A lower bound from overlapping impurity models for an eight-site piece of the triangular lattice in the Hubbard model

The sites, with one orbital each, lie on a triangular grid:

 1   2   3       4
       5   6   7
             8

The 10 nearest-neighbour bonds are 1–2–3, 5–6–7–8, 2–5, 3–5, 3–6, 4–7 and 6–8. The Hamiltonian is H = −t Σ hᵢⱼ + U Σ nᵢ↑nᵢ↓, where hᵢⱼ = Σσ (c†ᵢσ cⱼσ + h.c.) hops along a bond. Here t = 1 and U = 3, so energies are in units of t.

We bound E₀, the lowest energy of this finite lattice model with six electrons, by writing H as small impurity models plus free electrons.

Bounds are rounded outwards (lower ones down, upper ones up). Gaps and their percentages come from the printed numbers.

The one-electron levels are −2.914, −1.789, −0.585, −0.116, 1 (twice), 1.421 and 1.983, so six free electrons close a shell below a gap of 0.469. The best determinant found, which breaks spin symmetry with |n↑ − n↓| up to 0.82, gives −7.595 and a Lanczos vector of spin 0 over 3136 determinants gives E₀ ≤ −8.175. The difference, 0.580, serves as the correlation energy.

Let P be the spin-summed density matrix of free electrons at a temperature τ. For τ = 0.3, the best of seven tried for single sites, the chemical potential is −0.36 and the occupations, each rounded from its full value, are over 1.99, 1.98, 1.36, 0.61, 0.02 (×2), 0.01 and under 0.01. In P, site i is tied to just one other orbital, its bath fᵢ ∝ Σ Pᵢⱼcⱼ over j ≠ i. Since 3n↑n↓ = 1.5(n − 1)² + 1.5(n − 1), we take from H, for each site, the two-orbital piece 1.5(nᵢ − 1)² − vΣσ(c†ᵢσfᵢσ + h.c.) + a(nᵢ − 1) + b(Σσ f†ᵢσfᵢσ − 1), with fᵢ normalized. What remains has no interaction, and the lowest energies of all the parts add up to a lower bound, although the fᵢ overlap. A piece's lowest energy is taken over all electron numbers. Below, fᵢ is row i of 100P, rounded and without its smallest entries, for the first of the equivalent sites; v, a and b are tuned; and the slack is the piece's mean in the symmetry-averaged trial state less its bound.

sites | fᵢ ∝ | v | a | b | energy ≥ | slack
1 | 63c₂ − 19c₆ + 11c₄ + 3c₇ − 3c₈ | 0.2 | 1.32 | 0.09 | −0.1982 | 0.081
2 | 63c₁ + 45c₃ + 45c₅ − 16c₈ − 11c₇ + 3c₄ | 0.71 | 1.42 | 0.48 | −0.9633 | 0.083
3, 5 | 63c₅ + 45c₂ + 41c₆ − 11c₄ − 7c₇ − 3c₈ | 0.58 | 1.53 | 0.36 | −0.7981 | 0.059
4 | 58c₇ + 11c₁ − 11c₃ − 11c₅ + 9c₈ + 3c₂ | 0.15 | 1.34 | 0.07 | −0.1441 | 0.095
6 | 53c₈ + 45c₇ + 41c₃ + 41c₅ − 19c₁ | 0.62 | 1.36 | 0.4 | −0.8064 | 0.084
7 | 58c₄ + 58c₈ + 45c₆ − 11c₂ − 7c₃ − 7c₅ + 3c₁ | 0.75 | 1.38 | 0.51 | −1.0159 | 0.062
8 | 58c₇ + 53c₆ − 16c₂ + 9c₄ − 3c₁ − 3c₃ − 3c₅ | 0.37 | 1.23 | 0.2 | −0.4059 | 0.089

The 8 pieces add up to at least −5.13. H's one-body matrix less theirs has eigenvalues e = −3.420, −2.329, −1.540, −1.537, −1.536, −1.430, −1.066 and −0.724, and the remainder is Σ e(n − 1) over those orbitals, plus (U/2)(6 − 8) = −3. With 6 electrons Σ e(n − 1) is at least −0.996, so E₀ ≥ −3 − 0.996 − 5.13 = −9.126. The 8 pieces' slacks add up to 0.612, which is 64% of the 0.951 between this and the upper bound. The pieces take so much hopping that the gap at the Fermi level shrinks from 0.469 to almost nothing in the remainder.

With P unrounded, τ sets how far the baths reach. A piece can also be a bond with its baths (orthogonalized to it and each other), any one-body terms and tuned shares of U. Each bound is found and verified in about 0.2 s for sites and 0.6 s for bonds, and gaps are shares of the correlation energy.

τ | neighbours' share of Σ Pᵢⱼ², i ≠ j | E₀ ≥ from 8 sites | gap | E₀ ≥ from 10 bonds | gap
0.1 | 85% | −9.206 | 178% | −8.494 | 55%
0.2 | 93% | −9.136 | 166% | −8.496 | 55%
0.3 | 95% | −9.109 | 161% | −8.503 | 57%
0.5 | 97% | −9.132 | 165% | −8.496 | 55%
0.7 | 98% | −9.170 | 172% | −8.484 | 53%
1 | 99% | −9.227 | 181% | −8.484 | 53%
2 | 99.8% | −9.335 | 200% | −8.532 | 62%

At τ = 0.7, the 13 connected triples with their baths (up to six orbitals, 21 s) give E₀ ≥ −8.278, a gap of 18%. Without baths, the bounds and gaps are −10.577 (414%) for sites, −9.648 (254%) for bonds, −9.050 (151%) for triples and −8.712 (93%) for connected sets of four. At best, −8.278 ≤ E₀ ≤ −8.175. At other U, the best of those temperatures give:

U | best determinant | E₀ ≤ | τ | E₀ ≥ from sites | gap | τ | E₀ ≥ from bonds | gap
0.5 | −9.9934 | −10.0266 | 0.1 | −10.1053 | 237% | 0.1 | −10.0463 | 59%
1 | −9.415 | −9.546 | 0.1 | −9.782 | 180% | 0.1 | −9.604 | 44%
2 | −8.435 | −8.767 | 0.1 | −9.410 | 194% | 0.1 | −8.945 | 54%
4 | −6.830 | −7.716 | 0.5 | −8.877 | 131% | 1 | −8.100 | 43%
8 | −4.934 | −6.630 | 1 | −8.295 | 98% | 1 | −7.205 | 34%